Stability against breakup of charges (−2, +1, −1, +2, −1) of masses (10, 5, 5, 1.5, 1)

Five point charges move in continuous three-dimensional space, with H = Σ pᵢ²/2mᵢ + Σᵢ<ⱼ qᵢqⱼ/rᵢⱼ and ħ = 1. Particles 1 to 5 have charges −2, +1, −1, +2, −1 and masses 10, 5, 5, 1.5, 1. E is the bottom of the spectrum, at zero total momentum. Labels such as 12 name groups of particles. Is there a bound state, and by how much?

All bounds are rounded outwards (lower ones down, upper ones up). Percentages come from the printed numbers and, except the first trial function's, are rounded down.

By the HVZ theorem the continuum starts at the lowest breakup into two fragments. A trial energy proves binding only against lower bounds on those. A fragment with no attraction counts as 0, and a pair with attraction −g/r and ν = 1/mᵢ + 1/mⱼ has −g²/(2ν). Triples are bounded below by a verified local energy (Barta) or by their pairs, and quadruples by a splitting into triples. Upper bounds come from Gaussians or from their own breakups. Rounded outwards:
12: g = 2, ν = 0.3, energy [−6.6667, −6.6666]
14: g = 4, ν = 23/30, energy [−10.4348, −10.4347]
23: g = 1, ν = 0.4, energy −1.25
25: g = 1, ν = 1.2, energy [−0.4167, −0.4166]
34: g = 2, ν = 13/15, energy [−2.3077, −2.3076]
45: g = 2, ν = 5/3, energy −1.2
123: [−6.6792, −6.6666], not shown to be below its pair 12
124: [−10.9884, −10.9590], at least 5.0% below its pair 14
125: [−6.6768, −6.6666], not shown to be below its pair 12
134: [−10.4484, −10.4347], not shown to be below its pair 14
145: [−10.4481, −10.4347], not shown to be below its pair 14
234: [−2.3121, −2.3076], not shown to be below its pair 34
235: [−1.2518, −1.2500], not shown to be below its pair 23
245: [−1.2015, −1.2000], not shown to be below its pair 45
345: [−2.7552, −2.7488], at least 19% below its pair 34
1234: [−13.0768, −12.2297]
1235: [−6.6802, −6.6666]
1245: [−11.6570, −11.3917]
1345: [−10.4524, −10.4347]
2345: [−3.0041, −2.7839]

The breakups are:
fragments | their charges | energy
1234 + 5 | 0, −1 | [−13.0768, −12.2297]
235 + 14 | −1, 0 | [−11.6866, −11.6847]
145 + 23 | −1, 0 | [−11.6981, −11.6847]
1245 + 3 | 0, −1 | [−11.6570, −11.3917]
124 + 35 | +1, −2 | [−10.9884, −10.9590]
134 + 25 | −1, 0 | [−10.8651, −10.8513]
1345 + 2 | −2, +1 | [−10.4524, −10.4347]
345 + 12 | 0, −1 | [−9.4219, −9.4154]
125 + 34 | −2, +1 | [−8.9845, −8.9742]
123 + 45 | −2, +1 | [−7.8792, −7.8666]
1235 + 4 | −3, +2 | [−6.6802, −6.6666]
2345 + 1 | +1, −2 | [−3.0041, −2.7839]
234 + 15 | +2, −3 | [−2.3121, −2.3076]
245 + 13 | +2, −3 | [−1.2015, −1.2000]
135 + 24 | −4, +3 | 0
The lowest is 1234 + 5.

A first trial function is exp(−Σ aᵢⱼrᵢⱼ²), with a₁₂ = 0.085, a₁₄ = 7.7, a₂₃ = 1.8, a₂₅ = 0.0013, a₃₄ = 0.013, a₄₅ = 0.0027 and the rest zero. Its kinetic energy is (3/2)Σaν ≈ (3/2)(0.085 × 0.3 + 7.7 × 23/30 + 1.8 × 0.4 + 0.0013 × 1.2 + 0.013 × 13/15 + 0.0027 × 5/3) ≈ 10.00. Each ⟨1/r⟩ is √(8/(πΩ)), where Ω is the pair's resistance in a network of conductances aᵢⱼ: Ω₁₂ = 10.13, Ω₁₃ = 10.53, Ω₁₄ = 0.1297, Ω₁₅ = 251.1, Ω₂₃ = 0.5521, Ω₂₄ = 10.22, Ω₂₅ = 254.7, Ω₃₄ = 10.62, Ω₃₅ = 255.1, Ω₄₅ = 251.1. The potential energy is −2 × 0.5014 + 2 × 0.4918 − 4 × 4.431 + 2 × 0.1007 − 2.148 + 2 × 0.4992 − 0.09999 − 2 × 0.4897 + 0.09991 − 2 × 0.1007 ≈ −19.87. The total, about −9.87, is 25% short of −13.0768.

Sums of such Gaussians, with every aᵢⱼ locally optimized as a random search adds terms, under a growing cap on their widths (and, below 50 terms, for 8% weaker repulsions, as a first search without this stayed above the lowest breakup), give in ball arithmetic the upper bounds U. Margins are relative, and rounded down.
Gaussians | U | margin below −13.0768 | below −12.2297 (no proof) | seconds
1 | −9.31 | −28.9% | −23.9% | 0.03
4 | −11.47 | −12.3% | −6.22% | 0.2
12 | −12.01 | −8.16% | −1.80% | 0.8
35 | −12.1708 | −6.93% | −0.482% | 2.1
100 | −12.2303 | −6.48% | 0.00490% | 5.4
300 | −12.2323 | −6.46% | 0.0212% | 26
With one Gaussian, this search didn't improve on the function above.

The best U is 0.0026 below the fragments' own upper bound, but two upper bounds prove nothing. Binding stays unproved until 1234 + 5 can be shown to lie above −12.2323. A separate splitting of H into triples gives E ≥ −13.533, so the binding energy is at most 1.31.

In the last trial state (⟨1/r⟩ is rounded so as to raise the energy, and ⟨r⟩ is uncertified):
pairs | qᵢqⱼ | ⟨1/r⟩ | ⟨r⟩ | ⟨r⟩ of the pair alone
12 | −2 | 4.6802 | 0.371 | 0.225
13 | +2 | 1.8258 | 0.692 | –
14 | −4 | 4.3949 | 0.357 | 0.288
15 | +2 | 0.0080714 | 158 | –
23 | −1 | 2.1041 | 0.662 | 0.600
24 | +2 | 2.4605 | 0.545 | –
25 | −1 | 0.0080713 | 158 | 1.80
34 | −2 | 1.9963 | 0.705 | 0.650
35 | +1 | 0.0080714 | 158 | –
45 | −2 | 0.0080713 | 158 | 1.25